Rydberg blockade on a line of 11, at detuning Δ = 0

11 atoms are numbered along a line, and first and second neighbours are blockaded. No such pair may be doubly excited. In units of half the Rabi frequency, H = −Σ σˣᵢ − Δk on the allowed configurations, where k counts excited atoms and Δ = 0. Bound the lowest energy E₀.

Bounds, including those on Hψ/ψ, ⟨k⟩ and the cliques' levels, are rounded outwards (lower ones down, upper ones up). Widths come from the printed bounds.

Keeping the blockade only inside the cliques {1,2,3}, {4,5,6}, {7,8,9}, {10,11} enlarges the space, which can only lower the energy. Each clique is then a superatom whose drive grows as √size, with lowest level −√3 > −1.733 and −√2 > −1.415, so E₀ ≥ −3×1.733 − 1.415 = −6.614.

Off-diagonal elements are ≤ 0, so E₀ ≥ min Hψ/ψ for any ψ > 0 (Barta). The N(k) configurations with k excitations leave at most F(k) atoms free to be excited. Take ψ = 0.6ᵏ. Then Hψ/ψ (last column) is lowest for an excited set that leaves the most free:
k | N | such a set | its free atoms | F | −k/0.6 − 0.6F ≥
0 | 1 | {} | {1…11} | 11 | −6.6
1 | 11 | {1} | {4…11} | 8 | −6.47
2 | 36 | {1,4} | {7…11} | 5 | −6.34
3 | 35 | {1,4,7} | {10,11} | 2 | −6.2
4 | 5 | {1,4,7,10} | {} | 0 | −6.67
So this ψ gives E₀ ≥ −6.67. From above, ψ = 0.55ᵏ weights the rows by N×0.3025ᵏ ≈ 1, 3.33, 3.29, 0.969, 0.0419. The unrounded weights give ⟨k⟩ ≥ 1.5047, so E₀ ≤ −(2/0.55)⟨k⟩ ≤ −5.47.

Now let ψ be any function of k. Barta gives E₀ ≥ −6.38 if every ratio r(k) = ψ(k+1)/ψ(k) has F(k)r(k) ≤ 6.38 − k/r(k−1). Rounding each down:
  r(0) = 6.38/11 → 0.58
  r(1) = (6.38 − 1/0.58)/8 → 0.581
  r(2) = (6.38 − 2/0.581)/5 → 0.587
  r(3) = (6.38 − 3/0.587)/2 → 0.634
and finally 6.38 − 4/0.634 ≈ 0.071 ≥ 0. This is a tridiagonal eigenproblem with squared off-diagonals (k+1)F(k) = 11, 16, 15, 8. Rayleigh's upper bound replaces F(k) by its mean (k+1)N(k+1)/N(k), giving 11, 2²×36/11 ≈ 13.1, 3²×35/36 ≈ 8.75, 4²×5/35 ≈ 2.29.

Or each excited atom brings its own factor:
atoms | neighbours | factor | true occupation ≈
1, 11 | 1: {2,3} | 0.62 | 0.27
2, 10 | 2: {1,3,4} | 0.62 | 0.13
3, 9 | 3: {1,2,4,5} | 0.47 | 0.07
4, 8 | 4: {2,3,5,6} | 0.62 | 0.15
5, 7 | 5: {3,4,6,7} | 0.62 | 0.13
6 | 6: {4,5,7,8} | 0.47 | 0.09
Of the 88 configurations, none is worse than the first of these three:
  {1,4,7,10} excited, none free: −4/0.62 ≥ −6.452
  {1,4,7,11} excited, none free: −4/0.62 ≥ −6.452
  {1,4,8,11} excited, none free: −4/0.62 ≥ −6.452
So E₀ ≥ −6.452, against −6.67 with one factor.

Barta's and Rayleigh's bounds, each optimized separately, with parameters counted after symmetry and widths relative to the 5.5711 that driving provably gains:
  ψ(k), from the two tridiagonal eigenvalues (4 parameters): [−6.3735, −5.4862], 16%
  a factor per excited atom (6 parameters): [−6.4032, −5.5473], 15%
  × a function of k (9 parameters): [−6.0202, −5.5541], 8.4%
  × a factor per free atom (14 parameters): [−5.6257, −5.5701], 1.0%
  × pair factors at distance 2 in the blockade graph (17 parameters): [−5.5999, −5.5703], 0.53%
  eigenvector (all 88 configurations): [−5.5712, −5.5711]

Eigenvectors also give E₀ ≥ −5.196 at Δ = −0.25 and −5.9849 at 0.25. By concavity in Δ, the ground state's ⟨k⟩ lies between 4(5.5711 − 5.196) = 1.5004 and 4(5.9849 − 5.5711) = 1.6552.